Effective mass along ∇x from the ground state's density, in a rectangular lattice with plane group pg

In the infinite continuum, H = −∇² + (∇²√ρ)/√ρ has ground state √ρ, where

ρ = 1 − 0.4 C₁ + 0.2 C₂ − 0.2 C₃
C₁ = cos x
C₂ = sin x sin y
C₃ = sin 2y

The coordinates are the phases of the reciprocal basis vectors, in which ∇² = ∂x² + 0.5∂y². For small k along ∇x the lowest band is φ|k|². Bound φ = m/m*, which is also a mean-field condensate's superfluid fraction at this density.

Bounds are rounded outwards (lower ones down, upper ones up). Percentages come from the printed numbers.

For periodic u, the state √ρ exp(iκ(x + u)) has energy κ²J, where J = ⟨ρ|∇(x + u)|²⟩ is a mean over the cell. The best u is exact to order κ², so φ = min J. Subdividing the cell proves 0.37 ≤ ρ ≤ 1.63, so φ ≥ 0.37. By Cauchy–Schwarz, any conserved current also gives a lower bound. A uniform one gives φ ≥ 1/⟨1/ρ⟩ ≥ 0.87, and straight streamlines (Leggett) the mean of each line's harmonic mean, φ ≥ 0.90. At fixed x, ρ averages to 1 − 0.4 cos x, so the best u(x) gives the harmonic mean of that, φ ≤ 0.917.

Any u has a residual r = ∇·ρ∇(x + u), and correcting it would lower J by exactly ⟨r (−∇·ρ∇)⁻¹ r⟩. Replacing ρ there by its extremes puts the minimum between J − R/0.37 and J − R/1.63, where R = ⟨r (−∇²)⁻¹ r⟩. These nine waves are needed, with −∇²f = tf:

wave | t | mean square
f₁ = sin x | 1 | 1/2
f₂ = cos x sin y | 1.5 | 1/4
f₃ = sin y | 0.5 | 1/2
f₄ = cos x cos y | 1.5 | 1/4
f₅ = sin x sin 2y | 3 | 1/4
f₆ = sin 2x | 4 | 1/2
f₇ = cos 2x sin y | 4.5 | 1/4
f₈ = cos x cos 3y | 5.5 | 1/4
f₉ = sin 2x cos 2y | 6 | 1/4

∇x·∇C₁ = −f₁, ∇x·∇C₂ = f₂ and ∇x·∇C₃ = 0. So u = 0 has r = 0.4 f₁ + 0.2 f₂ and R = 0.4²×(1/2)/1 + 0.2²×(1/4)/1.5 ≈ 0.08667, giving 0.765 ≤ φ ≤ 0.947, which gains nothing from below. Next vary u in f₁ and f₂.

−∇·(C₁∇f₁) = f₆
−∇·(C₂∇f₁) = −f₇
−∇·(C₃∇f₁) = f₅
−∇·(C₁∇f₂) = (1/4) f₃ + (5/4) f₇
−∇·(C₂∇f₂) = (1/2) f₆ − (3/4) f₉
−∇·(C₃∇f₂) = (1/4) f₄ − (5/4) f₈

With coefficients c₁ and c₂, J = 1 − 0.4 c₁ − 0.1 c₂ + 0.5 c₁² + 0.375 c₂². Near its minimum, u = 0.4 f₁ + 0.13 f₂ has J ≈ 0.91334 and
r = 0.005 f₂ + 0.013 f₃ + 0.0065 f₄ + 0.08 f₅ + 0.147 f₆ + 0.145 f₇ − 0.0325 f₈ + 0.0195 f₉.
Then R ≈ 0.00465 (its largest parts being 58% from f₆, 25% from f₇ and 11% from f₅), so 0.9007 ≤ φ ≤ 0.9105. The best u has the symmetry of ∇x·∇ρ, and all such waves up to a cutoff give:

symmetrized waves in u | J ≤ | φ ≥ | φ ≤ | width/(1 − φ) | time
5 with t ≤ 1.5 | 0.9132 | 0.9009 | 0.9104 | 10% | 0.8 ms
12 with t ≤ 4.5 | 0.90845 | 0.90730 | 0.90819 | 0.97% | 0.6 ms
27 with t ≤ 12 | 0.907962 | 0.907897 | 0.907948 | 0.055% | 0.9 ms
63 with t ≤ 27 | 0.90793234 | 0.90793137 | 0.90793212 | 0.00081% | 1 ms

So 1.10140392 ≤ m*/m ≤ 1.10140484. Second order in ρ − 1 gives 1 − 0.08667, which is provably too high, by about 5.9% of 1 − φ. Along ∇y, φ lies in [0.9747, 0.9748], so that direction is lighter.

Changing the modulation gives:

ρ | second order | certified φ
1 − 0.2 C₁ + 0.1 C₂ − 0.1 C₃ | 0.9783 | [0.9780, 0.9781]
1 + 0.2 C₂ − 0.2 C₃ | 0.9933 | [0.9932, 0.9933]
1 − 0.4 C₁ − 0.2 C₃ | 0.9200 | [0.9157, 0.9158]
1 − 0.4 C₁ + 0.2 C₂ | 0.9133 | [0.9088, 0.9089]